A massless particle in a harmonic trap with a Gaussian plug: local-energy bounds for a nonlocal operator

In the continuum in three dimensions (ħ = c = 1), H = |p| + V(r), where |p| = √(−∇²) and V = r²/2 + 5e^(−2r²). Bound the lowest level E for ℓ = 0, ℓ = 1 and ℓ = 3. Gaps are relative to the kinetic energy.

Bounds are rounded outwards (lower ones down, upper ones up). Gaps come from the printed numbers.

Dividing out r^ℓ turns each sector into the radial problem in D = 3 + 2ℓ dimensions. The kernel of |p| is negative off the diagonal, so Barta's inequality survives: E ≥ inf L, with L = V + (|p|ψ)/ψ, for any positive ψ. Take ψ = z^h Q(z), with z = a²/(a² + r²), h = (D + 1)/2 and a polynomial Q. Since z^h is the Poisson kernel, |p| acts on it by a derivative in a, and further derivatives give |p|z^(h+j) = z^h Tⱼ(z)/a, with T₀ = 2hz − 1 and Tⱼ₊₁ = Tⱼ + [Tⱼ/2 − (1 − z)(hTⱼ + zTⱼ′)]/(h + j). For each number of terms, a is chosen anew and linear programs choose Q, which is rounded to integers, and interval arithmetic proves each infimum. The tables show L at a few radii, the Ritz upper bound from the same functions, and the gap between the two bounds.

For ℓ = 0, D = 3, and the recursion starts with T₀ = −1 + 4z, T₁ = −1/4 − 2z + 6z², T₂ = −1/8 − z/2 − 3z² + 8z³ and T₃ = −5/64 − z/4 − 3z²/4 − 4z³ + 10z⁴.
- a = 2 and Q = 1 give L = V + (−1 + 4z)/2 ≥ 1.91, tightest at r ≈ 1.4. This ψ has ⟨|p|⟩ = 3/4 and ⟨V⟩ ≈ 2.5689.
- a = 1.5 and Q = 7 − 6z give L = V + (−11 + 80z − 72z²)/(3Q) ≥ 2.05, tightest at r ≈ 1.3.
- a = 1 and Q = 8 − 18z + 11z² give L = V + (−39 + 500z − 1128z² + 704z³)/(8Q) ≥ 2.19, tightest at r ≈ 1.4.
- a = 2.5 and Q = 8 − 47z + 91z² − 51z³ give L = V + (−233 + 5968z − 33072z² + 59648z³ − 32640z⁴)/(160Q) ≥ 2.34, tightest at r ≈ 1.3 and 2.7.
- a = 2 and Q = 4 + 35z − 669z² + 3265z³ − 4587z⁴ + 1967z⁵ give L ≥ 2.4913, tightest at r ≈ 0.68, 1.4 and 2.0.
terms | L(0.3) | L(0.8) | L(1.5) | L(3) | L(8) | lower | upper | gap | lower bound's time
1 | 5.68 | 2.93 | 1.96 | 4.62 | 31.62 | 1.91 | 3.319 | 135% | 6 ms
2 | 4.05 | 2.80 | 2.10 | 4.62 | 31.59 | 2.05 | 3.086 | 99.6% | 0.1 s
3 | 6.56 | 2.39 | 2.20 | 4.51 | 31.49 | 2.19 | 2.797 | 58% | 0.2 s
4 | 3.36 | 2.83 | 2.36 | 2.58 | 32.11 | 2.34 | 2.555 | 21% | 0.3 s
6 | 3.398 | 2.5016 | 2.4920 | 2.4978 | 30.29 | 2.4913 | 2.50110 | 0.94% | 0.5 s
With up to eight terms Ritz reaches 2.50097, which leaves a gap of 0.93% of the kinetic energy, itself about 1.04.

For ℓ = 1, D = 5, and the recursion starts with T₀ = −1 + 6z, T₁ = −1/6 − 2z + 8z², T₂ = −1/16 − 3z/8 − 3z² + 10z³ and T₃ = −1/32 − 3z/20 − 3z²/5 − 4z³ + 12z⁴.
- a = 2 and Q = 1 give L = V + (−1 + 6z)/2 ≥ 2.59, tightest at r ≈ 1.4. This ψ has ⟨|p|⟩ = 5/4 and ⟨V⟩ ≈ 2.2782.
- a = 1.5 and Q = 7 − 6z give L = V + (−4 + 36z − 32z²)/Q ≥ 2.67, tightest at r ≈ 1.5.
- a = 1.2 and Q = 14 − 30z + 17z² give L = V + (−805 + 11010z − 23280z² + 13600z³)/(96Q) ≥ 2.78, tightest at r ≈ 1.5.
- a = 2.5 and Q = 17 − 97z + 182z² − 100z³ give L = V + (−109 + 2913z − 15144z² + 26640z³ − 14400z⁴)/(30Q) ≥ 2.916, tightest at r ≈ 1.4 and 2.6.
- a = 2 and Q = 249 − 2120z + 4481z² + 7421z³ − 20294z⁴ + 10376z⁵ give L ≥ 3.012, tightest at r ≈ 1.3 and 1.9.
terms | L(0.3) | L(0.8) | L(2) | L(4) | L(8) | lower | upper | gap | lower bound's time
1 | 6.66 | 3.80 | 3.00 | 8.10 | 31.68 | 2.59 | 3.529 | 60% | 7 ms
2 | 5.06 | 3.70 | 3.00 | 7.99 | 31.59 | 2.67 | 3.321 | 42% | 0.1 s
3 | 7.69 | 3.01 | 3.05 | 7.96 | 31.55 | 2.78 | 3.180 | 26% | 0.2 s
4 | 3.778 | 3.380 | 3.002 | 8.266 | 32.16 | 2.916 | 3.0542 | 8.9% | 0.2 s
6 | 4.102 | 3.0137 | 3.0123 | 5.319 | 31.92 | 3.012 | 3.01611 | 0.26% | 0.4 s
With up to eight terms Ritz reaches 3.01600, which leaves a gap of 0.26% of the kinetic energy, itself about 1.56.

For ℓ = 3, D = 9, and the recursion starts with T₀ = −1 + 10z, T₁ = −1/10 − 2z + 12z², T₂ = −1/40 − z/4 − 3z² + 14z³ and T₃ = −1/112 − z/14 − 3z²/7 − 4z³ + 16z⁴.
- a = 2 and Q = 1 give L = V + (−1 + 10z)/2 ≥ 3.85, tightest at r ≈ 1.6. This ψ has ⟨|p|⟩ = 9/4 and ⟨V⟩ ≈ 2.1114.
- a = 3 and Q = 9 − 37z + 40z² give L = V + (−63 + 1540z − 5640z² + 5600z³)/(30Q) ≥ 4.01, tightest at r ≈ 1.6.
- a = 2.5 and Q = 22 − 129z + 247z² − 137z³ give L = V + (−7869 + 238580z − 1248960z² + 2243360z³ − 1227520z⁴)/(1400Q) ≥ 4.084, tightest at r ≈ 1.5.
- a = 2 and Q = 234 − 2577z + 10025z² − 15115z³ + 9550z⁴ − 2098z⁵ give L ≥ 4.123, tightest at r ≈ 1.3 and 2.0.
- With two terms the search removed under 15% of the error, so no bound is listed.
terms | L(0.3) | L(1) | L(2) | L(4) | L(10) | lower | upper | gap | lower bound's time
1 | 8.61 | 4.68 | 4.00 | 8.50 | 49.69 | 3.85 | 4.362 | 20% | 5 ms
3 | 8.16 | 4.62 | 4.06 | 8.84 | 50.15 | 4.01 | 4.167 | 6.2% | 0.2 s
4 | 4.903 | 4.312 | 4.108 | 8.863 | 50.11 | 4.084 | 4.1418 | 2.3% | 0.3 s
6 | 4.258 | 4.1354 | 4.1230 | 6.916 | 50.09 | 4.123 | 4.12747 | 0.18% | 0.7 s
With up to eight terms Ritz reaches 4.12713, which leaves a gap of 0.16% of the kinetic energy, itself about 2.52.

The step from ℓ = 0 to ℓ = 1 is between 0.511 and 0.525.